The ground state's angular momentum in a quantum ring in a uniform field

The Hamiltonian H = (−i∇ − A)² acts on the continuum ring 1/3 < r < 1, with ψ = 0 at r = 1/3 and ψ = 0 at r = 1. The field is B = 2, in the hole too, plus a line of 0.25 flux quanta at the centre, so A_φ = 0.25/r + r. Which angular factor e^(imφ) has the lowest level E, and what is E?

Bounds are rounded outwards (lower ones down, upper ones up). Gaps come from the printed numbers.

The enclosed flux is Φ = 0.25 + r² quanta, and sector m has the potential (m − Φ)²/r². Since 13/36 ≤ Φ ≤ 1.25, any m < 0 or m > 2 has a higher potential everywhere than the nearer of those two, and can't be lowest. Put r = 1/3 + (2/3)x and call the radial function f(x). For f > 0 obeying the boundary conditions, a sector's lowest level lies within the range of Hf/f (Barta). When its numerator and denominator are expanded in x^j(1 − x)^(n − j), with n the larger degree, Hf/f is a weighted mean of the ratios of their coefficients. Numerical solutions suggest separating the sectors at 22.4.

m = 1: Hf = [−(324 + 1296x + 1296x²)f″ − (648 + 1296x)f′ + (529 − 736x − 480x² + 512x³ + 256x⁴)f]/(144 + 576x + 576x²).
  f = x(1 − x)(36 − x² − 42x³ + 44x⁴ − 20x⁵ + 4x⁶), f′ = 36 − 72x − 3x² − 164x³ + 430x⁴ − 384x⁵ + 168x⁶ − 32x⁷,
  Hf/f = (114300 + 424512x + 631487x² − 389258x³ − 698164x⁴ + 857964x⁵ − 357820x⁶ + 18432x⁷ − 896x⁸ − 3072x⁹ + 1024x¹⁰)/(5184 + 20736x + 20592x² − 6624x³ − 18432x⁴ − 1728x⁵ + 14400x⁶ − 9216x⁷ + 2304x⁸).
The ratios are 114300/5184 ≈ 22.05, 1567512/72576 ≈ 21.60, 9595595/440496 ≈ 21.78, 33661070/1526688 ≈ 22.05, 73920674/3342240 ≈ 22.12, 106149946/4820832 ≈ 22.02, 101531112/4640256 ≈ 21.88, 64317762/2947680 ≈ 21.82, 25947810/1184544 ≈ 21.91, 6010686/272160 ≈ 22.09, 598509/27216 ≈ 21.99, all below 22.4.

m = 0: Hf = [−(324 + 1296x + 1296x²)f″ − (648 + 1296x)f′ + (169 + 416x + 672x² + 512x³ + 256x⁴)f]/(144 + 576x + 576x²).
  f = x(1 − x)(16 − 5x² − 8x³ + 8x⁴ − 2x⁵), f′ = 16 − 32x − 15x² − 12x³ + 80x⁴ − 60x⁵ + 14x⁶,
  Hf/f = (53896 + 201056x + 213379x² − 98920x³ − 222856x⁴ + 122062x⁵ − 832x⁶ + 704x⁷ + 1024x⁸ − 512x⁹)/(2304 + 9216x + 8496x² − 4032x³ − 6336x⁴ − 288x⁵ + 3456x⁶ − 1152x⁷).
The ratios are 53896/2304 ≈ 23.39, 686120/29952 ≈ 22.91, 3762083/165168 ≈ 22.78, 11551565/507024 ≈ 22.78, 21714615/954288 ≈ 22.75, 25857063/1140336 ≈ 22.67, 19535121/865296 ≈ 22.58, 9069003/403056 ≈ 22.50, 2367549/104976 ≈ 22.55, 269001/11664 ≈ 23.06, all above 22.4.

m = 2: Hf = [−(324 + 1296x + 1296x²)f″ − (648 + 1296x)f′ + (3481 − 1888x − 1632x² + 512x³ + 256x⁴)f]/(144 + 576x + 576x²).
  f = x(1 − x)(5 − 2x²), f′ = 5 − 10x − 6x² + 8x³,
  Hf/f = (34253 + 44992x + 26350x² + 6336x³ + 4544x⁴ − 1024x⁵ − 512x⁶)/(720 + 2880x + 2592x² − 1152x³ − 1152x⁴).
The ratios are 34253/720 ≈ 47.57, 250510/7200 ≈ 34.79, 765105/27792 ≈ 27.53, 1246716/52416 ≈ 23.79, 1145367/50544 ≈ 22.66, 562950/23328 ≈ 24.13, 114939/3888 ≈ 29.56, all above 22.4.

So the ground state has m = 1. Polynomials fitted to flatten Hf/f about the numerical energies, checked exactly, for it and for m = 0, which lies about 0.746 higher:
degree | E ≥ | E ≤ | m = 0 level ≥ | ≤ | E's gap/splitting | seconds
4 | 21.1 | 29.1 | 21.7 | 30.6 | 11 | 0.007
6 | 21.2 | 22.9 | 22.28 | 23.24 | 2.3 | 0.01
8 | 21.86 | 22.04 | 22.660 | 22.732 | 0.24 | 0.02
11 | 21.9450 | 21.9510 | 22.6931 | 22.6954 | 0.0080 | 0.03
15 | 21.947916 | 21.947969 | 22.694180 | 22.694198 | 7.1e-5 | 0.05
20 | 21.94794238 | 21.94794250 | 22.694188671 | 22.694188704 | 1.6e-7 | 0.09

The candidate sectors' lowest levels are about 22.694 (m = 0), 21.948 (m = 1) and 26.112 (m = 2). The commutator bound H ≥ B gives only 2.

The lowest sector as B is scaled, with the flux line fixed:
factor | m | lower | upper
0.3 | 0 | 21.9276 | 21.9278
0.55 | 0 | 22.1499 | 22.1501
0.85 | 1 | 22.0453 | 22.0454
1 | 1 | 21.9479 | 21.9480
1.1 | 1 | 21.8944 | 21.8945
So E is lower at factor 0.85 than at 0.55, although the field is stronger.